Frustrating spins 1/2 and 1 on an 11-site fragment of the face-centred cubic lattice

Sites 1, 2, 3, 9, 10, 11 have spin s = 1/2; sites 4…8 have spin s = 1. H = Σ J Sᵢ·Sⱼ over 20 bonds:
J = 2 on 2–4, 2–6, 2–7, 3–5, 3–6, 3–8, 4–9, 5–10, 6–9, 6–10, 7–9, 8–10
J = 1 on 1–2, 1–3, 9–11, 10–11
J = x on 4–6, 5–6, 6–7, 6–8
As x rises from 0, bound the first point x* at which the ground state's total spin changes.

Bounds are rounded outwards (lower ones down, upper ones up), and the intercepts and slopes of the states' lines are rounded up. Percentages come from the printed bounds.

Write H = A + xB. For x ≤ 0, Lieb–Mattis applies to the sublattices {1,4…8,11} and {2,3,9,10}, of spins 2×1/2 + 5×1 = 6 and 4×1/2 = 2, so S = 4. Let E be the lowest energy with S = 4, and F that of the other 8 sectors. Certified diagonalization (0.4 s) gives, at x = 0:
S | multiplets | energy ≥ | slope ⟨B⟩ ≤
0 | 250 | −13.467 | 1.331
1 | 628 | −14.246 | 1.465
2 | 730 | −15.076 | 2.626
3 | 587 | −15.840 | 3.760
4 | 350 | −16.623 | 3.790
5 | 155 | −10.869 | 3.753
6 | 49 | −4.189 | 3.694
7 | 10 | 3.792 | 3.670
The one sector left out has energy ≥ 12.999.

Split B into solvable pieces, with S(…) summing spins:
  S₆·S(4,5,7,8) ≥ −1×(4 + 1) = −5
So B ≥ −5. By Weyl, F ≥ −15.84 − 5x while E's state at x = 0 gives E ≤ −16.622 + 3.79x, so x* ≥ 0.782/8.79 ≥ 0.0889.

E and F are concave, so they lie above their chords and below their states' lines ⟨A⟩ + x⟨B⟩. The spin holds while one of E's lines is under F's chords, and has changed once one of F's lines is under E's chords. A coarse scan first finds the spin changed at x = 1, so start there.
x = 1: E ≥ −12.954 with line −16.314 + 3.361x, and F ≥ −14.341 (S = 2) with line −10.566 − 3.774x.
  −16.622 + 3.79x minus F's chord is −0.782 at 0 and 1.509 at 1, so x* ≥ 1×0.782/2.291 ≥ 0.34.
  −10.566 − 3.774x minus E's chord is 6.057 at 0 and −1.386 at 1, so x* ≤ 1×6.057/7.443 ≤ 0.82.
x = 0.5: E ≥ −14.746 with line −16.597 + 3.704x, and F ≥ −14.416 (S = 3) with line −15.713 + 2.596x.
  [0, 0.5] is safe: at worst, at 0.5, −14.745 < −14.416.
  −16.597 + 3.704x minus F's chord is −0.329 at 0.5 and 1.448 at 1, so x* ≥ 0.5 + 0.5×0.329/1.777 ≥ 0.59.
x = 0.7: E ≥ −14.012 with line −16.554 + 3.633x, and F ≥ −13.934 (S = 3) with line −13.272 − 0.944x.
  [0.5, 0.7] is safe: at worst, at 0.7, −14.010 < −13.934.
  −16.554 + 3.633x minus F's chord is −0.0769 at 0.7 and 1.42 at 1, so x* ≥ 0.7 + 0.3×0.0769/1.4969 ≥ 0.7154.
  −13.272 − 0.944x minus E's chord is 0.0792 at 0.7 and −1.262 at 1, so x* ≤ 0.7 + 0.3×0.0792/1.3412 ≤ 0.7178.
x = 0.719: E ≥ −13.9427 with line −16.5476 + 3.6232x, and F ≥ −13.9522 (S = 3) with line −13.25 − 0.9765x.
  −16.5476 + 3.6232x minus F's chord is −0.07736 at 0.7 and 0.0096808 at 0.719, so x* ≥ 0.7 + 0.019×0.07736/0.0870408 ≥ 0.7168.
  −13.25 − 0.9765x minus E's chord is 0.07845 at 0.7 and −0.0094035 at 0.719, so x* ≤ 0.7 + 0.019×0.07845/0.0878535 ≤ 0.7170.

So 0.7168 ≤ x* ≤ 0.7170. The width is 0.028% of the lower end, and Weyl's bound reached 12% of that end. To first order in x, S = 1 would cross at (−14.246 + 16.623)/(3.79 − 1.465) ≈ 1.02. Classical spins start to cant near 0.667. Further diagonalization finds a ground state with S = 3 at x = 0.719; S = 2 at x = 1, 1.5, 2, 3, 5 and 10.